21 free fermions in a polyomino of 14 squares

A · · B ·
C D E F G
H I J · ·
K L · · ·
M N · · ·

A to N are unit squares. Spinless fermions fill the lowest 21 levels λₙ of the continuum −∇² in their union, which has hard walls. Bound each level and the total energy. Which particle numbers close a shell?

Bounds, including those on the gaps between levels, are rounded outwards (lower ones down, upper ones up). Gaps and percentages come from the printed bounds.

With area 14, the Li–Yau bound on the sum is 2π×21²/14 ≥ 197.9. Cutting the region into rectangles, and freeing each side that isn't entirely wall, lowers every level. A rectangle's levels are π² times the sum of (half-waves/length)² along x and y:

piece | size | hard on | levels/π²
A, B | 1×1 | left, right, top | 1 + (1/2)² = 5/4; too high: 1 + (3/2)² = 13/4
CDHIKLMN | 2×4 | left, bottom | (1/4)² + (1/8)² = 5/64; (1/4)² + (3/8)² = 13/64; (1/4)² + (5/8)² = 29/64; (3/4)² + (1/8)² = 37/64; (3/4)² + (3/8)² = 45/64; (1/4)² + (7/8)² = 53/64; (3/4)² + (5/8)² = 61/64; (1/4)² + (9/8)² = 85/64; (3/4)² + (7/8)² = 85/64; (5/4)² + (1/8)² = 101/64; (5/4)² + (3/8)² = 109/64; (3/4)² + (9/8)² = 117/64; (1/4)² + (11/8)² = 125/64; (5/4)² + (5/8)² = 125/64; too high: (5/4)² + (7/8)² = 149/64
EJ | 1×2 | bottom, top | 0 + (1/2)² = 1/4; 0 + 1 = 1; 1 + (1/2)² = 5/4; too high: 1 + 1 = 2
FG | 2×1 | right, bottom | (1/4)² + (1/2)² = 5/16; (3/4)² + (1/2)² = 13/16; (5/4)² + (1/2)² = 29/16; too high: (1/4)² + (3/2)² = 37/16

Hard partitions raise every level:

piece | size | levels/π²
A, B, J | 1×1 | 1 + 1 = 2; too high: 1 + 2² = 5
CDHIKLMN | 2×4 | (1/2)² + (1/4)² = 5/16; (1/2)² + (1/2)² = 1/2; (1/2)² + (3/4)² = 13/16; 1 + (1/4)² = 17/16; (1/2)² + 1 = 5/4; 1 + (1/2)² = 5/4; 1 + (3/4)² = 25/16; (1/2)² + (5/4)² = 29/16; 1 + 1 = 2; (3/2)² + (1/4)² = 37/16; (1/2)² + (3/2)² = 5/2; (3/2)² + (1/2)² = 5/2; 1 + (5/4)² = 41/16; (3/2)² + (3/4)² = 45/16; too high: 1 + (3/2)² = 13/4
EFG | 3×1 | (1/3)² + 1 = 10/9; (2/3)² + 1 = 13/9; 1 + 1 = 2; (4/3)² + 1 = 25/9; too high: (5/3)² + 1 = 34/9

Crouzeix–Raviart levels μₙ on triangles of diameter at most h give 1/λₙ ≤ 1/μₙ + (0.1893h)² (Liu). This proves λ₂₈ ≥ 33.2, which lets the Lehmann–Goerisch method turn 27 piecewise polynomial Ritz functions into lower bounds. Level by level, there are four lower bounds and two upper ones:

n | ≥ cut | ≥ enclosing 5×5 box | ≥ Liu | ≥ Lehmann | ≤ Ritz | ≤ partitioned
1 | 0.77 | 0.78 | 2.47 | 2.4908 | 2.4909 | 3.09
2 | 2.00 | 1.97 | 4.16 | 4.1846 | 4.1847 | 4.94
3 | 2.46 | 1.97 | 5.91 | 5.9758 | 5.9759 | 8.02
4 | 3.08 | 3.15 | 7.35 | 7.4382 | 7.4383 | 10.49
5 | 4.47 | 3.94 | 7.97 | 8.1262 | 8.1264 | 10.97
6 | 5.70 | 3.94 | 10.09 | 10.2145 | 10.2146 | 12.34
7 | 6.93 | 5.13 | 10.96 | 11.1042 | 11.1043 | 12.34
8 | 8.01 | 5.13 | 11.62 | 11.7585 | 11.7586 | 14.26
9 | 8.17 | 6.71 | 12.12 | 12.2829 | 12.2831 | 15.43
10 | 9.40 | 6.71 | 14.14 | 14.3699 | 14.3701 | 17.89
11 | 9.86 | 7.10 | 14.73 | 14.9475 | 14.9477 | 19.74
12 | 12.33 | 7.89 | 15.15 | 15.3785 | 15.3787 | 19.74
13 | 12.33 | 7.89 | 16.98 | 17.2847 | 17.2849 | 19.74
14 | 12.33 | 9.86 | 17.72 | 18.0156 | 18.0160 | 19.74
15 | 13.10 | 9.86 | 19.17 | 19.5239 | 19.5244 | 19.74
16 | 13.10 | 10.26 | 19.35 | 19.7392 | 19.7393 | 22.83
17 | 15.57 | 10.26 | 21.77 | 22.2471 | 22.2485 | 24.68
18 | 16.80 | 11.44 | 22.68 | 23.1946 | 23.1959 | 24.68
19 | 17.88 | 11.44 | 23.18 | 23.6730 | 23.6755 | 25.30
20 | 18.04 | 12.63 | 23.78 | 24.2740 | 24.2774 | 27.42
21 | 19.27 | 13.42 | 25.81 | 26.4986 | 26.5019 | 27.76

Below, bracketing sums the cut and partitioned columns, and the finer Liu row and the last row sum theirs. The other rows are separate runs. Rows with a polynomial degree use Lehmann–Goerisch and Ritz, on meshes that are plain or graded towards the re-entrant corners. Liu's totals are compared with the last upper bound.

method | size | total ≥ | total ≤ | gap/upper | time
bracketing | 5 and 5 pieces | 211 | 362 | 42% | –
Liu, h = 0.50 | 314 edges | 245.6 | – | 21% | 60 ms
Liu, h = 0.13 | 5288 edges | 307.1 | – | 1.8% | 0.8 s
degree 2 | 91 functions | no bound, as Ritz value 27 is 39.98 | 348.7 | – | 6 ms
degree 3 | 220 functions | 290 | 316 | 8.2% | 30 ms
degree 3, graded | 730 functions | 299 | 315 | 5.1% | 70 ms
degree 5, graded | 3546 functions | 312.722 | 312.738 | 0.0051% | 0.4 s

With λ₂₂ ≥ 27.1762, the lower bounds' mean spacing is 1.18. The widest proved gaps follow 16 particles (at least 2.50, or 2.1 spacings), 20 particles (at least 2.22, or 1.9 spacings) and five particles (at least 2.08, or 1.8 spacings). Even the narrowest, after 15 particles, is at least 0.21, so all 21 levels are simple.